Coupled CH₃ tops in 1-fluoro-2-methylpropane

In 1-fluoro-2-methylpropane (SMILES CC(C)CF), with the dihedral H–C–C–F near 180°, top 1 is a CH₃ on C and top 2 a CH₃ on C. Let φᵢ be top i's angle from the potential's minimum, right-handed about the bond that points out to it. With pᵢ = −i∂/∂φᵢ, yᵢ = 1 − cos 3φᵢ and sᵢ = sin 3φᵢ, the model on the torus is, in cm⁻¹,

H = 5.41p₁² + 5.41p₂² − 0.1p₁p₂ + 557y₁ + 557y₂ + 67y₁y₂ − 84s₁s₂.

The potential was fitted to MP2/def2-TZVP energies of relaxed structures (rms error 8 cm⁻¹), and the kinetic terms come from the moments of inertia; the rounded numbers define H. Each pᵢ is conserved modulo 3. Let E(σ₁,σ₂) be the lowest level with pᵢ ≡ σᵢ, and bound E(0,0), E(1,0), E(1,1) and E(1,−1) well enough to order them. All claims are about this model, not about experiment.

Bounds, including derived ones and the separated tops' levels, are rounded outwards (lower ones down, upper ones up), unless marked ≈. The percentage comes from the printed numbers.

First separate the tops, using −0.1p₁p₂ ≥ −0.05(p₁² + p₂²), 67y₁y₂ ≥ 0 and −84s₁s₂ ≥ −42(s₁² + s₂²). Then H ≥ h₁ + h₂, with h₁ = 5.36p₁² + 557y₁ − 42s₁² and h₂ the same for top 2. Plane waves with a bounded tail give their two lowest levels from below: h₁ has 105.177 and 311.731 for σ = 0, and 105.177 and 311.731 for σ = ±1. The sum of the two tops' lowest levels bounds a sector's lowest level. The smaller sum with one top excited, β, bounds its next level.

In every sector the separable bound is 210.354, and β = 416.908.

Against the upper bound E(0,0) ≤ 226.936640 found below, this is 16.6 too low (7.3% of E(0,0), in 300 ms), whereas the product state closest to the last Ritz vector below gives E(0,0) ≤ 227.37, 0.43 higher. Switching on one coupling at a time (uncertified), −0.1p₁p₂ moves the level by −0.0023 and leaves a slack of 1.0; 67y₁y₂ moves the level by 0.73 and leaves a slack of 0.73; −84s₁s₂ moves the level by −0.51 and leaves a slack of 15.

In waves with pᵢ = σᵢ + 3kᵢ, the diagonal is the kinetic energy plus 1181, and the elements for a step in (p₁, p₂) are −312 for ±(3, 0), −312 for ±(0, 3), 37.75 for ±(3, 3) and −4.25 for ±(3, −3). Keep |kᵢ| ≤ M. The Ritz vector's mean and variance, evaluated exactly, go into Temple's inequality with β. In the table it first beats the separable bound at M = 3, where it is 228.78 − 2008.7/(416.908 − 228.78) ≈ 218.1 for E(0,0). Differences between sectors are taken before the levels' bounds are rounded.

M | E(0,0) | E(1,0) − E(0,0) | E(1,1) − E(1,−1) | time
1 | [−1686, 379] | [−2327, 2069] | [−2670, 2682] | 10 ms
2 | [154, 249] | [−97, 96] | [−104, 104] | 20 ms
3 | [218, 229] | [−12, 12] | [−14, 14] | 30 ms
4 | [226.36, 227.02] | [−0.9, 0.7] | [−1.1, 1.1] | 100 ms
5 | [226.918, 226.939] | [−0.028, 0.022] | [−0.038, 0.038] | 70 ms
6 | [226.93631, 226.93667] | [−0.00053, 0.00038] | [−0.0008, 0.0008] | 100 ms
7 | [226.936636, 226.936640] | [0.44×10⁻⁵, 1.42×10⁻⁵] | [−9×10⁻⁶, 9×10⁻⁶] | 100 ms
8 | [226.936639, 226.936640] | [1.0456×10⁻⁵, 1.0522×10⁻⁵] | [−7×10⁻⁸, 7×10⁻⁸] | 200 ms
9 | [226.936639, 226.936640] | [1.0498×10⁻⁵, 1.0499×10⁻⁵] | [−3.1×10⁻¹⁰, 3.1×10⁻¹⁰] | 200 ms
10 | [226.936639, 226.936640] | [1.0498×10⁻⁵, 1.0499×10⁻⁵] | [−1.5×10⁻¹², 0.6×10⁻¹²] | 300 ms
11 | [226.936639, 226.936640] | [1.0498×10⁻⁵, 1.0499×10⁻⁵] | [−4.578×10⁻¹³, −4.534×10⁻¹³] | 500 ms
12 | [226.936639, 226.936640] | [1.0498×10⁻⁵, 1.0499×10⁻⁵] | [−4.5560×10⁻¹³, −4.5558×10⁻¹³] | 600 ms

The sign of E(1,0) − E(0,0) is fixed at M = 7 and the sign of E(1,1) − E(1,−1) is fixed at M = 11. The last row's bounds also put E(1,1) − E(1,0) in [1.0498×10⁻⁵, 1.0499×10⁻⁵], so the order in 1-fluoro-2-methylpropane is E(0,0) < E(1,0) < E(1,1) < E(1,−1). The splitting E(1,0) − E(0,0) is 314.72 to 314.76 kHz. For independent tops the splittings would add; here the mean of E(1,±1) departs from that by an amount in [1.13×10⁻¹², 1.14×10⁻¹²]. Alone, and uncertified, −0.1p₁p₂ would make E(1,1) − E(1,−1) equal to −3.2×10⁻¹³, and −84s₁s₂ to 2.6×10⁻¹⁴.

Gaps and ratios use the printed bounds unless stated. Intermediate decimals and uncertified values are each rounded from full precision. The conclusions use the row M = 12.